The lowest band of a two-dimensional electron in a reversing magnetic field

H = −∂²/∂x² + (−i∂/∂y − A(x))² + V(x) acts in the continuum plane. The field B = A′ is −2 for x < 0, −1 for 0 < x < 1.5, −1 for 1.5 < x < 2.5 and 1 for x > 2.5, and A(0) = 0. V is 0.5 for 0 < x < 1.5, and otherwise 0. Enclose E, the bottom of the spectrum.

Bounds are rounded outwards (lower ones down, upper ones up), and the least values of G and the parabolas' minima are rounded down. Gaps come from the printed numbers.

Here A = −2x, −x, −x and x − 5 in turn. For ψ = e^(iky)f(x), the potential for f is (A − k)² + V, with lowest level E(k). The commutator of the two velocities gives H ≥ −B + V ≥ −1. Dropping the field altogether gives 0.

From above, take f = 5x − x² on 0 < x < 5, and 0 elsewhere.
x | ∫f² | ∫f′² | ∫Af² | ∫A²f²
0 to 1.5 | 1359/80 | 39/2 | −2349/128 | 19197/896
1.5 to 2.5 | 8423/240 | 4/3 | −427/6 | 197767/1344
2.5 to 5 | 625/12 | 125/6 | −34375/384 | 453125/2688
The best k is ⟨A⟩ ≈ −1.71875, with energy 0.40000 + 3.23661 − 2.95410 + 0.08154 (the last from V), so E ≤ 0.765.

At k = −1.8, for any continuous F, expanding ∫(f′ + Ff)² ≥ 0 bounds E(k) by the least of G = F′ − F² + (A + 1.8)² + V.
x | F | G | least
below 0 | −2.12 + 1.8x | 0.5456 + 0.432x + 0.76x² | 0.484
0 to 0.5 | −2.12 + 1.24x | 0.4856 + 1.6576x − 0.5376x² | 0.485
0.5 to 1 | −1.84 + 0.68x | 1.0344 − 1.0976x + 0.5376x² | 0.474
1 to 1.5 | −1.84 + 0.68x | 1.0344 − 1.0976x + 0.5376x² | 0.474
1.5 to 2 | −2.38 + 1.04x | −1.3844 + 1.3504x − 0.0816x² | 0.457
2 to 2.5 | −1.34 + 0.52x | 1.9644 − 2.2064x + 0.7296x² | 0.470
2.5 to 3 | −1.24 + 0.48x | 9.1824 − 5.2096x + 0.7696x² | 0.480
3 to 3.5 | −1.72 + 0.64x | 7.9216 − 4.1984x + 0.5904x² | 0.459
3.5 to 4 | −1.72 + 0.64x | 7.9216 − 4.1984x + 0.5904x² | 0.457
4 to 4.5 | −1.24 + 0.52x | 9.2224 − 5.1104x + 0.7296x² | 0.454
above 4.5 | −3.4 + x | −0.32 + 0.4x | 1.480
So E(−1.8) ≥ 0.454, against an uncertified estimate of 0.653.

Outside −6.5 ≤ k ≤ 4, |A − k| ≥ 4 for 0 ≤ x ≤ 2.5. Any zero of A − k then has 2.5 magnetic lengths of uniform field on each side. Cut out with Neumann ends, that oscillator starts above 0.98|B|, and the potential is higher everywhere else, so E(k) ≥ 0.98. In between, E(k) − k² is a minimum of functions linear in k, so it's concave and lies above its chords. Fine step potentials bound E(k) at each node:
k | E(k) ≥ | parabola below E back to the last node (rounded) | its minimum
−6.5 | 20.258 | – | –
−2 | 0.686 | k² + 4.1507k + 4.9873 | 0.680 at −2.08
−1.8 | 0.652 | k² + 3.6300k + 3.9460 | 0.651 at −1.82
−1.6 | 0.669 | k² + 3.4850k + 3.6850 | 0.648 at −1.74
−1.1 | 0.851 | k² + 3.0640k + 3.0114 | 0.664 at −1.53
−0.6 | 0.981 | k² + 1.9600k + 1.7970 | 0.836 at −0.98
0 | 0.999 | k² + 0.6300k + 0.9990 | 0.899 at −0.32
1 | 0.999 | k² − 1.0000k + 0.9990 | 0.749 at 0.50
2 | 0.999 | k² − 3.0000k + 2.9990 | 0.749 at 1.50
3 | 0.999 | k² − 5.0000k + 6.9990 | 0.749 at 2.50
4 | 0.999 | k² − 7.0000k + 12.9990 | 0.749 at 3.50
The weakest stretch, −1.8 to −1.6, gives E ≥ 0.648.

Finite elements at k = −1.772 give E ≤ 0.65234. Adding nodes where the bound is weakest, with each E(k) bounded to five places:
nodes | weakest k | lower | gap/max abs(B) | seconds
2 | −0.33 | −18 | 9.3 | 0.9
4 | −1.77 | −2.2 | 1.4 | 2
7 | 3.00 | −0.01 | 0.33 | 3
11 | −1.74 | 0.6494 | 0.0015 | 4
13 | −1.78 | 0.65223 | 5.5e-5 | 4
With 13 nodes, the parabolas stay above the unrounded upper bound outside [−1.8, −1.74], so any minimizing k lies there.

At k = −1.772, ⟨x⟩ ≈ 2.65, ⟨(A − k)²⟩ ≈ 0.274 and E″ ≈ 1.3, and the regions hold 7.6e-4, 0.0993, 0.3336 and 0.5663 of the state (uncertified). The band dips at least 0.347 below the bulk Landau level 1.